Partition function of an Ising spin glass on a small-world ring

Spins σ = ±1 on sites a to i have H = −ΣJσσ′ over 15 bonds.
J = 1: ab, ad, ae, bh, cd, ef, fi, gh
J = −1: ai, bc, bg, ch, de, fg, hi
Bound ln Z at kT = 1.

Bounds are rounded outwards (lower ones down, upper ones up), and the gaps between them come from the printed numbers.

As a trial state, keep only the tree ai, bc, bh, cd, de, fg, fi, hi. Correlations multiply along it, with t = tanh(1) = 0.7616, so the other bonds' J⟨σσ⟩ are: ab via ih, t³; ad via ihbc, −t⁵; ae via ihbcd, t⁶; bg via hif, −t⁴; ch via b, t²; ef via dcbhi, −t⁶; gh via fi, t³. Gibbs–Bogoliubov adds (t² + 2t³ − t⁴ − t⁵)/T to 9 ln 2 + 8 ln cosh(1), so ln Z ≥ 10.579. Retuning the tree's correlations gives 10.883, with cd moving most, to 0.38.

If a random tree contains each bond with probability ρ, then H is the mean of tree models with couplings J/ρ, and convexity bounds ln Z from above. With the two trees
ae, ai, bh, cd, ch, fg, fi, gh
ab, ad, bc, bg, de, ef, fi, hi
equally likely, ln Z ≤ 9 ln 2 + 7 ln cosh(2) + ln cosh(1) ≤ 15.948. Over all 1,921 spanning trees, ρ is the effective resistance: it runs from about 0.42 on bh to 69/113 on cd. The unrounded values give 15.890.

Any n sites can hold Σρ ≤ n − 1, and within that limit the best ρ evens out |J|/ρ. The densest part is the whole graph, with Σ|J| = 15 for eight tree bonds. So ln Z ≤ 9 ln 2 + 8 ln cosh(15/8) ≤ 15.880, whatever the signs.

Splitting Z by the relative signs of some spins merges them into one, which feels the sum of their fields. Each line bounds one branch's ln Z with its own best ρ, after any constant ΣJσσ′/T among the merged spins.
b = h: field a − 2c − i; 1 + 8 ln 2 + ln cosh(2) + 5 ln cosh(9/5) + ln cosh(1) ≤ 13.97302
b = −h: field a − 2g + i; −1 + 8 ln 2 + ln cosh(2) + 5 ln cosh(9/5) + ln cosh(1) ≤ 11.97302
b = h = d: field 2a − c − e − i; 1 + 7 ln 2 + 4 ln cosh(2) + 2 ln cosh(1) ≤ 12.0197
b = h = −d: field −3c + e − i; 1 + 7 ln 2 + ln cosh(3) + 4 ln cosh(3/2) + ln cosh(1) ≤ 12.0170
b = −h = d: field 2a + c − e − 2g + i; −1 + 7 ln 2 + 5 ln cosh(11/5) + ln cosh(1) ≤ 11.8811
b = −h = −d: field −c + e − 2g + i; −1 + 7 ln 2 + ln cosh(2) + 4 ln cosh(7/4) + ln cosh(1) ≤ 9.9573
b = h = d = a: field −c − 2i; 3 + 6 ln 2 + ln cosh(2) + 4 ln cosh(1) ≤ 10.2191
b = h = d = −a: field −c − 2e; −1 + 6 ln 2 + ln cosh(2) + 4 ln cosh(1) ≤ 6.2191
b = h = −d = a: field −3c + 2e − 2i; 1 + 6 ln 2 + ln cosh(3) + 3 ln cosh(2) + ln cosh(1) ≤ 11.8771
b = h = −d = −a: field −3c; 1 + 6 ln 2 + ln cosh(3) + 3 ln cosh(1) ≤ 8.7696
b = −h = d = a: field c − 2g; 1 + 6 ln 2 + ln cosh(2) + 4 ln cosh(1) ≤ 8.2191
b = −h = d = −a: field c − 2e − 2g + 2i; −3 + 6 ln 2 + 4 ln cosh(9/4) + ln cosh(1) ≤ 7.8643
b = −h = −d = a: field −c + 2e − 2g; −1 + 6 ln 2 + 3 ln cosh(2) + 2 ln cosh(1) ≤ 8.0015
b = −h = −d = −a: field −c − 2g + 2i; −1 + 6 ln 2 + 3 ln cosh(2) + 2 ln cosh(1) ≤ 8.0015
The table sums Z over these branches and those of further splits, giving each its own retuned tree for the lower bound. The spins are picked greedily for the upper bound, in an untimed search. Gaps are relative to ln Z − 9 ln 2, which by enumeration is 5.128.
spins merged | ln Z ≥ | ln Z ≤ | gap | time
bh | 11.030 | 14.100 | 60% | 0.07 s
bhd | 11.237 | 13.117 | 37% | 0.1 s
bhda | 11.322 | 12.158 | 16% | 0.08 s
bhdaf | 11.365 | 11.366 | 0.020% | 0.03 s

Of three rings of 3 bonds, ade and bgh are frustrated; of five rings of 4 bonds, abcd, aefi and bchg are frustrated. Enumeration gives the levels −9 (×6), −7 (×26), −5 (×50), −3 (×72), … and ln Z = 11.366. Bethe's choice ρ = 1 gives 12.745, which the bounds already show to be too high. At other temperatures, without branching, ln Z is bounded as follows.
T | tree ≥ | exact | reweighted ≤
4 | 6.51 | 6.68 | 7.09
2 | 7.45 | 7.86 | 9.34
1/2 | 19.44 | 19.87 | 30.70
1/4 | 37.38 | 37.79 | 60.70